A bulk donor with spin–orbit coupling along one axis, in a Zeeman field

In effective atomic units, H = ½p² + 0.6σ_yp_z − 0.05σ_z − 1/r, with Pauli matrices σ. Enclose E, the lowest level with L_z = m = 0 and even parity under z → −z combined with σ_z, in the 3D continuum.

Bounds, including intermediate ones, are rounded outwards (lower ones down, upper ones up). Gaps and percentages come from the printed numbers.

Without the attraction, H₀ has the lowest band ½p² − √((0.6p_z)² + 0.05²). At its minimum the spin makes an angle with the field whose cosine is 5/36, and the energy is E₀ = −0.6²/2 − 0.05²/0.72 ≈ −0.18347.

Absorbing the coupling into a matrix gauge field costs at most 0.36/2, so the diamagnetic inequality gives E ≥ −0.5 − 0.18 − 0.05 = −0.73. Giving 0.31p² to the attraction puts its lowest level in this sector, n = 1, at −0.5/0.62. Then the band of H₀ − 0.31p² starts at −0.6²/0.76 − 0.38·0.05²/0.72 ≥ −0.4751. Together, E ≥ −1.2816. From above, the trial function e^(−λr) with nℓ, spin = 1s, ↑ has ⟨H⟩ = 0.5λ² − λ − 0.05, and λ = 1 gives E ≤ −0.55.

To prove E ≥ ε, show that H − ε has no negative eigenvalue. For a share t of the kinetic energy, write H − ε = [t(p² + λ²)/2 − 1/r] + W. The bracket is diagonal in the Sturmians, which are Coulomb functions with the common exponent λ and ⟨1/r⟩ = 1. Its entries are tλn − 1, with n = radial nodes + ℓ + 1, so only the first few are negative. If W ≥ 0, then W ≥ WP(PWP)⁻¹PW for any projector P (Aronszajn), and with P on a few Sturmians that leaves a finite matrix. For one function φ, with w = ⟨s, Wφ⟩ on each Sturmian s, the determinant changes sign, so that one negative eigenvalue is lifted, if ⟨φ, Wφ⟩ + Σw²/(tλn − 1) < 0. Sturmians left out of a table have w = 0.

Take t = 0.53, λ = 1.3 and ε = −0.85. Then the band of H₀ − 0.265p² starts at −0.6²/0.94 − 0.47·0.05²/0.72 ≥ −0.38462. That is at least ε + tλ²/2 = −0.40215, so W ≥ 0. For the single Sturmian φ with nℓ, spin = 1s, ↑,
  Wφ = [0.611/r + 0.005 + 0.6σ_yp_z − 0.05σ_z]φ.
The table has each operator's element between s and φ at λ = 1. By scaling, w is their sum with the weights 0.005/1.3 ≈ 0.0038462, 0.6 and −0.05/1.3 ≈ −0.038462, plus 0.611 for s = φ.
s (nℓ, spin) | overlap | σ_yp_z | σ_z | w | tλn − 1 | w²/(tλn − 1)
1s, ↑ | 1 | 0 | 1 | 0.5764 | −0.311 | −1.068
2s, ↑ | −√2/2 | 0 | −√2/2 | 0.02448 | 0.378 | 0.0016
2p, ↓ | 0 | −√2/2 | 0 | −0.4243 | 0.378 | 0.4763
The last column and ⟨φ, Wφ⟩ = 0.5764 add up to −0.014 < 0. That lifts the bracket's only negative entry, so E ≥ −0.85.

A mixture φ = Σ c·s does better, at t = 0.57, λ = 1 and ε = −0.718. Then the band of H₀ − 0.285p² starts at −0.6²/0.86 − 0.43·0.05²/0.72 ≥ −0.42010. That covers ε + tλ²/2 = −0.433. With ⟨X⟩ for ⟨s, Xφ⟩ at λ = 1,
  w = ⟨s, Wφ⟩ = 0.43·n·c + 0.218⟨1⟩ + 0.6⟨σ_yp_z⟩ − 0.05⟨σ_z⟩.
s (nℓ, spin) | c | ⟨1⟩ | ⟨σ_yp_z⟩ | ⟨σ_z⟩ | w | tλn − 1 | w²/(tλn − 1)
1s, ↑ | 20 | 18.586 | −4.2426 | 18.586 | 9.1769 | −0.43 | −195.85
2s, ↑ | 2 | −10.1421 | −1.00000 | −10.1421 | −0.58387 | 0.14 | 2.4350
2p, ↓ | 6 | 11.000 | −15.297 | −11.000 | −1.0702 | 0.14 | 8.1809
3s, ↑ | 0 | −2.4495 | 2.4495 | −2.4495 | 1.0582 | 0.71 | 1.58
3p, ↓ | 1 | −3.0000 | −2.0000 | 3.0000 | −0.71400 | 0.71 | 0.718
3d, ↑ | −1 | −3.0000 | 6.9282 | −3.0000 | 2.3629 | 0.71 | 7.8638
4s, ↑ | 0 | 0 | 0.70711 | 0 | 0.42427 | 1.28 | 0.141
4p, ↓ | 0 | −1.58114 | 0.365148 | 1.58114 | −0.20466 | 1.28 | 0.0327
4d, ↑ | 0 | 1.2247 | 1.4142 | 1.2247 | 1.0543 | 1.28 | 0.868
4f, ↓ | 0 | 0 | 1.64317 | 0 | 0.98590 | 1.28 | 0.759
Here Σ cw = 172.9 and the last column sums to −173.3. Their total is negative, so E ≥ −0.718.

Now P takes all Sturmians with n ≤ N. The upper bound is Rayleigh–Ritz's in the same shells, with its own λ, and both are checked in interval arithmetic.
N | functions | λ | t | lower | upper | gap/binding | seconds, given λ
1 | 1 | 1.3 | 0.53 | −0.85 | −0.55 | 0.57 | 0.009
2 | 3 | 1.2 | 0.5 | −0.728 | −0.684 | 0.084 | 0.009
3 | 6 | 1.2 | 0.49 | −0.7115 | −0.7056 | 0.011 | 0.009
5 | 15 | 1.2 | 0.49 | −0.709177 | −0.709107 | 1.3e-4 | 0.009
7 | 28 | 1.2 | 0.49 | −0.70915411 | −0.70915344 | 1.3e-6 | 0.01
10 | 55 | 1.2 | 0.49 | −0.70915391032 | −0.70915390984 | 9.1e-10 | 0.01
With E₀ = −1321/7200, the binding energy obeys 0.52568168761 ≤ E₀ − E ≤ 0.52568168810, and relative gaps use its lower end. The earlier lower bounds fall short of the best upper one by 4.0% (diamagnetic inequality), 109% (shared kinetic energy), 27% (one-function projection) and 1.7% (mixture).

Perturbation theory from −1/2 adds −0.05 at first order, and −0.18 (ℓ = 1) at second order. Its total, −0.7300, is below the best lower bound by 4.0% of the binding energy.

Keeping only the lowest angular momenta, at N = 5 and the same λ, with t searched afresh:
max ℓ | its weight in ψ at N = 10 (uncertified) | lower | upper
0 | 0.7814 | −0.85 | −0.54
1 | 0.1856 | −0.726 | −0.686
2 | 0.0295 | −0.7112 | −0.7063
3 | 0.0031 | −0.70933 | −0.70883

The best Ritz function's moments (uncertified), with the first trial's in brackets, are ⟨1/r⟩ ≈ 1.02 (1.00), ⟨r⟩ ≈ 1.46 (1.50), ⟨σ_yp_z⟩ ≈ −0.552 (0) and ⟨σ_z⟩ ≈ 0.623 (1.00).

Varying the Zeeman field:
Zeeman field | E₀ | binding at least | at most
0 | −0.18 | 0.49999 | 0.50001
0.025 | −0.1809 | 0.51319 | 0.51320
0.05 | −0.1835 | 0.52568 | 0.52569
0.1 | −349/1800 | 0.54809 | 0.54810
0.2 | −53/225 | 0.58029 | 0.58031

The sector's lowest level of H + gσ_z is concave in g, and its slope is the mean ⟨σ_z⟩. So the chords between lower bounds at ±g and E ≤ −0.70915390984 enclose that mean.
g | lower at g | lower at −g | mean ≥ | ≤
0.01 | −0.70300270414 | −0.71545174952 | 0.615 | 0.630
0.002 | −0.70791172961 | −0.71040195562 | 0.6210 | 0.6241
0.0002 | −0.70902942749 | −0.70927845181 | 0.62241 | 0.62271